Cutting a 2×6 ladder into fragments: lower bounds in the Hubbard model

The 12 sites have one orbital each, and the 16 bonds are 1–2–3–4–5–6, 7–8–9–10–11–12, 1–7, 2–8, 3–9, 4–10, 5–11 and 6–12. The Hamiltonian is H = −t Σ hᵢⱼ + Σ εᵢnᵢ + U Σ nᵢ↑nᵢ↓, where hᵢⱼ = Σσ (c†ᵢσ cⱼσ + h.c.) hops along a bond. Here t = 1 and U = 6, so energies are in units of t. The site energy εᵢ is 2 on sites 1, 6, 7 and 12, and 0 elsewhere.

We bound E₀, the lowest energy of this finite lattice model with 10 electrons, using interacting pieces of at most six sites.

Bounds are rounded outwards (lower ones down, upper ones up, after a tiny safety margin that can shift even round values), unless marked “about”. Gaps and percentages come from the printed numbers.

From above, the best determinant found, with Sᶻ = 1, gives −1.938 and a Lanczos vector of spin 0 over 627,264 determinants gives E₀ ≤ −2.892, with a hopping energy of −10.9. For a lower bound, put xᵢ = nᵢ − 1 and qᵢ = xᵢ²/2. Since Σxᵢ = −2, the on-site terms equal 6Σqᵢ + 2x₁ + 2x₆ + 2x₇ + 2x₁₂ + 2, and any multiple μ(Σxᵢ + 2) can be subtracted. If H is cut into pieces, E₀ is at least the sum of their lowest eigenvalues, each taken over all electron numbers N and spins S (Anderson's bound).

Start with the bonds. Each term is shared equally among those of the 16 pieces that contain it. Here μ = −2.4, which leaves a constant of 6.8. Like pieces share a row.

piece | how many | N, S | energy ≥
−h₁₂ + 3q₁ + 2q₂ + 2.2x₁ + 0.8x₂ | 4 | 1, 1/2 | −1.347
−h₁₇ + 3(q₁ + q₇) + 2.2(x₁ + x₇) | 2 | 1, 1/2 | −1.701
−h₂₃ + 2(q₂ + q₃) + 0.8(x₂ + x₃) | 10 | 2, 0 | −1.237

So E₀ ≥ 6.8 − 4×1.347 − 2×1.701 − 10×1.237 = −14.360. The pieces' ground states disagree: ⟨q₁⟩ is 0.250 in {1, 7} but 0.353 in {1, 2} (the symmetry-averaged trial state has 0.233). Moving a little of a term to the piece where it contributes the higher energy raises the sum.

The next table tunes the shares, then adds a free-electron piece that spans the whole graph (its minimum is −Σ|one-electron levels|), and then lets overlapping pieces trade terms Sᵢ·Sⱼ, xᵢxⱼ and longer hops that cancel in the sum. Each entry has its own tuned μ. A piece that lies inside a larger one is dropped.

pieces | how many | sites in each | equal | tuned | free piece | trades | gap/hopping energy | seconds
bonds | 16 | 2 | −14.15 | −13.93 | −9.01 | −9.01 | 56% | 0.6
stars (a site and its neighbours) | 12 | 3–4 | −7.55 | −6.00 | −5.94 | −5.55 | 24% | 0.7
connected triples | 28 | 3 | −9.35 | −8.41 | −7.52 | −6.90 | 37% | 1.3
squares | 5 | 4 | −6.73 | −6.69 | −6.51 | −6.25 | 31% | 0.8
connected sets of four | 43 | 4 | −7.98 | −5.01 | −5.01 | −4.79 | 17% | 6.2
fused squares (joined in pairs where they share a bond) | 4 | 6 | −4.58 | −3.79 | −3.79 | −3.68 | 7.2% | 8.7
bonds with all their neighbours | 10 | 6 | −5.45 | −3.74 | −3.74 | −3.65 | 7.0% | 30

For the bonds with all their neighbours, the three steps remove 67%, 0% and 4% of the equal shares' gap. Without the free piece, the tuned bonds do worse than simply dropping U, which gives about −11.84.

Here is a whole certificate on the bonds with all their neighbours, with the shares from the column “tuned” rounded. Here μ = −0.8, which leaves a constant of 3.6. Six pieces are left with no terms. Copies are images under the symmetries of H. A piece's slack is its mean in the symmetry-averaged trial state less its bound.

piece | copies | N, S | energy ≥ | slack
−(h₁₂ + h₁₇ + h₂₈ + h₇₈) − 0.65(h₂₃ + h₈₉) − 0.4h₃₉ + 6(q₁ + q₇) + 5.55(q₂ + q₈) + 1.3(q₃ + q₉) + 2.8(x₁ + x₇) + 0.6(x₂ + x₈) + 0.15(x₃ + x₉) | 2 | 5, 1/2 | −2.677 | 0.186
−0.35(h₂₃ + h₄₅) − 0.85h₃₄ − 0.3(h₃₉ + h₄,₁₀) − 0.15h₉,₁₀ + 0.45(q₂ + q₅) + 4.15(q₃ + q₄) + 0.55(q₉ + q₁₀) + 0.2(x₂ + x₅) + 0.5(x₃ + x₄) + 0.15(x₉ + x₁₀) | 2 | 6, 0 | −1.016 | 0.261

So E₀ ≥ 3.6 − 2×2.677 − 2×1.016 = −3.786. The slacks of all copies add up to 0.894, which is this certificate's gap, and 58% of that lies in the piece on {2, 3, 4, 5, 9, 10} and its image. The best entry in the table of all the cuts gives −3.65 ≤ E₀ ≤ −2.892.